Squares of differential operators for a quartic dispersion

(a) On the line, with p = −i d/dx, let H = p⁴ + 4px²p − 6p² + 2x². Enclose E₀, the infimum of ⟨H⟩.
(b) As in (a), with H = p⁴ + 4px²p − 6p² + 3x².
(c) As in (a), with H = p⁴ + 4px²p − 6p² + 6x².

Bounds are rounded outwards (lower ones down, upper ones up). Gaps and percentages come from the rounded numbers as printed.

(a) H is real, so take ψ real. Products are reduced by parts: ∫fψψ′ = −½∫f′ψ², ∫fψ′ψ″ = −½∫f′ψ′² and ∫fψψ″ = ∫(½f″ψ² − fψ′²).

The squares
  ‖ψ″ + 3ψ‖² = ⟨p⁴ − 6p² + 9⟩
  4‖xψ′‖² = ⟨4px²p⟩
  2‖xψ‖² = ⟨2x²⟩
add up to ⟨H + 9⟩, so E₀ ≥ −9.

Mixing xψ′ into the squares does better:
  ‖ψ″ + 2xψ′ + (9/4)ψ‖² = ⟨p⁴ + 4px²p − (13/2)p² + 9/16⟩
  (1/2)‖ψ′ + 2xψ‖² = ⟨(1/2)p² + 2x² − 1⟩
These add up to ⟨H − 7/16⟩, so E₀ ≥ 7/16 > 0.437.

The state e^(−x²) has ⟨p⁴⟩ = 3, ⟨px²p⟩ = 3/4, ⟨p²⟩ = 1 and ⟨x²⟩ = 1/4, so E₀ ≤ 3 + 3 − 6 + 1/2 = 1/2 = 0.5.

So 0.437 ≤ E₀ ≤ 0.500, a gap of 0.84% of the height above the least value of H's Weyl symbol (7.47). Numerically (uncertified) E₀ ≈ 0.4700. On the same scale the lower bounds −9.000 and 0.437 miss it by 127% and 0.44%, and the upper by 0.40%.

(b) The squares
  ‖ψ″ + (37/12)ψ‖² = ⟨p⁴ − (37/6)p² + 1369/144⟩
  4‖xψ′‖² = ⟨4px²p⟩
  (1/6)‖ψ′ + (7/2)xψ‖² = ⟨(1/6)p² + (49/24)x² − 7/12⟩
  (23/24)‖xψ‖² = ⟨(23/24)x²⟩
add up to ⟨H + 1285/144⟩, so E₀ ≥ −1285/144 > −8.924.

Mixing xψ′ into the squares does better:
  ‖ψ″ + 2xψ′ + (7/3)ψ‖² = ⟨p⁴ + 4px²p − (20/3)p² + 7/9⟩
  (2/3)‖ψ′ + 2xψ‖² = ⟨(2/3)p² + (8/3)x² − 4/3⟩
  (1/3)‖xψ‖² = ⟨(1/3)x²⟩
These add up to ⟨H − 5/9⟩, so E₀ ≥ 5/9 > 0.555.

The state e^(−x²) has ⟨p⁴⟩ = 3, ⟨px²p⟩ = 3/4, ⟨p²⟩ = 1 and ⟨x²⟩ = 1/4, so E₀ ≤ 3 + 3 − 6 + 3/4 = 3/4 = 0.75.

So 0.555 ≤ E₀ ≤ 0.750, a gap of 2.5% of the height above the least value of H's Weyl symbol (7.69). Numerically (uncertified) E₀ ≈ 0.6907. On the same scale the lower bounds −8.924 and 0.555 miss it by 125% and 1.8%, and the upper by 0.77%.

(c) The squares
  ‖ψ″ + (25/8)ψ‖² = ⟨p⁴ − (25/4)p² + 625/64⟩
  4‖xψ′‖² = ⟨4px²p⟩
  (1/4)‖ψ′ + (9/2)xψ‖² = ⟨(1/4)p² + (81/16)x² − 9/8⟩
  (15/16)‖xψ‖² = ⟨(15/16)x²⟩
add up to ⟨H + 553/64⟩, so E₀ ≥ −553/64 > −8.641.

Mixing xψ′ into the squares does better:
  ‖ψ″ + 2xψ′ + (7/3)ψ‖² = ⟨p⁴ + 4px²p − (20/3)p² + 7/9⟩
  (2/3)‖ψ′ + 3xψ‖² = ⟨(2/3)p² + 6x² − 2⟩
These add up to ⟨H − 11/9⟩, so E₀ ≥ 11/9 > 1.222.

The state e^(−5x²/4) has ⟨p⁴⟩ = 75/16, ⟨px²p⟩ = 3/4, ⟨p²⟩ = 5/4 and ⟨x²⟩ = 1/5, so E₀ ≤ 75/16 + 3 − 15/2 + 6/5 = 111/80 < 1.388.

So 1.222 ≤ E₀ ≤ 1.388, a gap of 2.0% of the height above the least value of H's Weyl symbol (8.32). Numerically (uncertified) E₀ ≈ 1.3179. On the same scale the lower bounds −8.641 and 1.222 miss it by 120% and 1.2%, and the upper by 0.84%.